4-state Potts model on the three-layer fcc(111) film, with J₁, J₁′, J₁″ and J₂

The infinite three-layer fcc(111) film consists of the integer points (x, y, z) with x − y ≡ z mod 3 and z = 0, 2 (type A) or 1 (type B), with metric R² = x² + xy + y² + 2z². Each site has one of 4 colours s, and H = Σ J δ(sᵢ, sⱼ), counting each pair once, with couplings labelled by symmetry class.

class | R² | example | pairs per site
1 | 3 | (0,0,0) to (1,1,0), A–A | 2
1′ | 3 | (0,0,0) to (1,0,1), A–B | 2
1″ | 3 | (1,0,1) to (0,2,1), B–B | 1
2 | 6 | (0,0,0) to (0,2,1), A–B | 2

Bound the ground-state energy per site, E₀, for (J₁, J₁′, J₁″, J₂) = (8, −8, −7, 1), (3, 1, 3, 1) and (8, 7, 5, 3).

With spatial averages P = ⟨δ(sᵢ, sⱼ)⟩, the energy per site is E = 2J₁P₁ + 2J₁′P₁′ + J₁″P₁″ + 2J₂P₂. An inequality that holds in every state of a small cluster can be averaged over all the cluster's symmetry images. That makes it a linear constraint on these moments in any configuration, periodic or not. Below, a, b, c, … are the values on a cluster's sites, in order, and brackets give the classes of their pairs. Each step adds a constraint that the last optimum violates, and minimizes E again. The steps were picked from a wider search, with the final certificate known.

For (8, −8, −7, 1), E = 16P₁ − 16P₁′ − 7P₁″ + 2P₂. Term by term, E ≥ −23 at the moments (P₁, P₁′, P₁″, P₂) = (0, 1, 1, 0).
On the equilateral triangle a (0,0,0), b (1,1,0), c (1,0,1) [ab in class 1; ac, bc in 1′], weights 1, 1, −1 give ⟨Σ N²⟩ = 3 + 2P₁ − 4P₁′ ≥ 1, or L₁ = 1 + P₁ − 2P₁′ ≥ 0. Here N is the total weight of the sites of one colour, and 4 integers with a given sum have the least Σ N² when as equal as possible. It was −1 at the last optimum; now linear programming gives E ≥ −15 at (0, 1/2, 1, 0).
On the right triangle a (0,0,0), b (1,0,1), c (0,2,1) [ab in 1′; bc in 1″; ac in 2], weights 1, −1, 1 give ⟨Σ N²⟩ = 3 − 2P₁′ − 2P₁″ + 2P₂ ≥ 1, or L₂ = 1 − P₁′ − P₁″ + P₂ ≥ 0. It was −1/2; now E ≥ −14 at (0, 1/2, 1, 1/2).
On the tetrahedron a (0,0,0), b (1,1,0), c (−1,2,0), d (1,0,1) [ab, ac, bc in 1; ad, bd in 1′; cd in 2], weights 1, 1, 1, −1 give ⟨Σ N²⟩ = 4 + 6P₁ − 4P₁′ − 2P₂ ≥ 1+1, or L₃ = 1 + 3P₁ − 2P₁′ − P₂ ≥ 0. It was −1/2; now E ≥ −35/3 at (0, 1/3, 1, 1/3).
The certificate is E + 35/3 = (20/3)L₂ + (14/3)L₃ + 2P₁ + (1/3)(1 − P₁″), in which no term is negative. From above, a search of periodic cells suggests colour 1 where 3x + z ≡ 2 mod 9; colour 2 for 0; colour 3 for 6, 8; otherwise colour 4 (9-site cell). Per cell 0 of 18, 6 of 18, 9 of 9 and 6 of 18 pairs are alike, which matches the optimum, so E₀ = −35/3.
Relative to the ordering energy (a uniformly random configuration’s energy minus this one’s), −5/4 + 35/3 = 125/12, the gap went 109%, 32%, 22%, 0, and dropping one constraint reopens it to 32% (L₂) or 22% (L₃). In this structure (2,2,0) and (2,0,2) and their periodic copies can each change at no cost, and no two share a term, so the residual entropy is at least (2/9) ln 2 per site.

For (3, 1, 3, 1), E = 6P₁ + 2P₁′ + 3P₁″ + 2P₂. With L₁ to L₃, E ≥ 0 at (0, 0, 0, 0).
On a (0,0,0), b (1,1,0), c (−1,2,0), d (1,0,1), e (0,2,1) [ab, ac, bc in 1; ad, bd, be, ce in 1′; de in 1″; ae, cd in 2], unit weights give ⟨Σ N²⟩ = 5 + 6P₁ + 8P₁′ + 2P₁″ + 4P₂ ≥ 4+1+1+1, or L₄ = −1 + 3P₁ + 4P₁′ + P₁″ + 2P₂ ≥ 0. It was −1; now E ≥ 1/2 at (0, 1/4, 0, 0).
On the regular octahedron a (0,0,0), b (1,1,0), c (−1,2,0), d (1,0,1), e (−1,1,1), f (0,2,1) [ab, ac, bc in 1; ad, ae, bd, bf, ce, cf in 1′; de, df, ef in 1″; af, be, cd in 2], unit weights give ⟨Σ N²⟩ = 6 + 6P₁ + 12P₁′ + 6P₁″ + 6P₂ ≥ 4+4+1+1, or L₅ = −2 + 3P₁ + 6P₁′ + 3P₁″ + 3P₂ ≥ 0. It was −1/2; now E ≥ 2/3 at (0, 1/3, 0, 0).
The certificate is E − 2/3 = (1/3)L₅ + 5P₁ + 2P₁″ + P₂. Take colour 1 at (0,0,0), (1,0,1), (0,1,2); colour 2 at (3,0,0), (1,3,1), (2,0,2); colour 3 at (0,3,0), (0,2,1), (1,2,2); otherwise colour 4, with periods (2,2,0), (−2,4,0) (12-site cell). Per cell 0 of 24, 8 of 24, 0 of 12 and 0 of 24 pairs are alike, which matches the optimum, so E₀ = 2/3.
Relative to the ordering energy, 13/4 − 2/3 = 31/12, the gap went 26%, 6.5%, 0, and dropping one constraint reopens it to 6.5% (L₅). For general couplings the multipliers are J₁′/3 on L₅, 2J₁ − J₁′ on P₁, J₁″ − J₁′ on P₁″ and 2J₂ − J₁′ on P₂. Varying J₂ alone, the proof holds for J₂ ≥ 1/2. Below 1/2 the structure is beaten by colour 1 where y + 2z ≡ 0 mod 4; colour 2 for 1; colour 3 for 3; otherwise colour 4 (12-site cell), with moments (0, 0, 0, 2/3).

For (8, 7, 5, 3), E = 16P₁ + 14P₁′ + 5P₁″ + 6P₂. With L₁ to L₅, E ≥ 11/3 at (0, 0, 1/3, 1/3).
The certificate is E − 11/3 = L₄ + (4/3)L₅ + 9P₁ + 2P₁′. Take colour 1 where 3x + 3y + z ≡ 0, 2, 7, 10, 15, 17 mod 24; colour 2 for 6, 8, 13, 16, 21, 23; colour 3 for 3, 5, 12, 14, 19, 22; otherwise colour 4 (24-site cell). Per cell 0 of 48, 0 of 48, 8 of 24 and 16 of 48 pairs are alike, which matches the optimum, so E₀ = 11/3.
Relative to the ordering energy, 41/4 − 11/3 = 79/12, dropping one constraint reopens the gap to 5.1% (L₄) or 10% (L₅). For general couplings the multipliers are 2J₂ − J₁″ on L₄, (2J₁″ − 2J₂)/3 on L₅, 2J₁ + J₁″ − 4J₂ on P₁ and 2J₁′ − 4J₂ on P₁′. Varying J₂ alone, the proof holds for 5/2 ≤ J₂ ≤ 7/2. Below 5/2 the structure is beaten by colour 1 where y + 2z ≡ 0 mod 4; colour 2 for 1; colour 3 for 3; otherwise colour 4 (12-site cell), with moments (0, 0, 0, 2/3). Above 7/2 it is beaten by colour 1 where 3x + z ≡ 1, 4 mod 9; colour 2 for 3, 8; colour 3 for 5, 6; otherwise colour 4 (9-site cell), with moments (0, 1/9, 1/3, 1/9).

The searches whose results were kept took 0.3 s.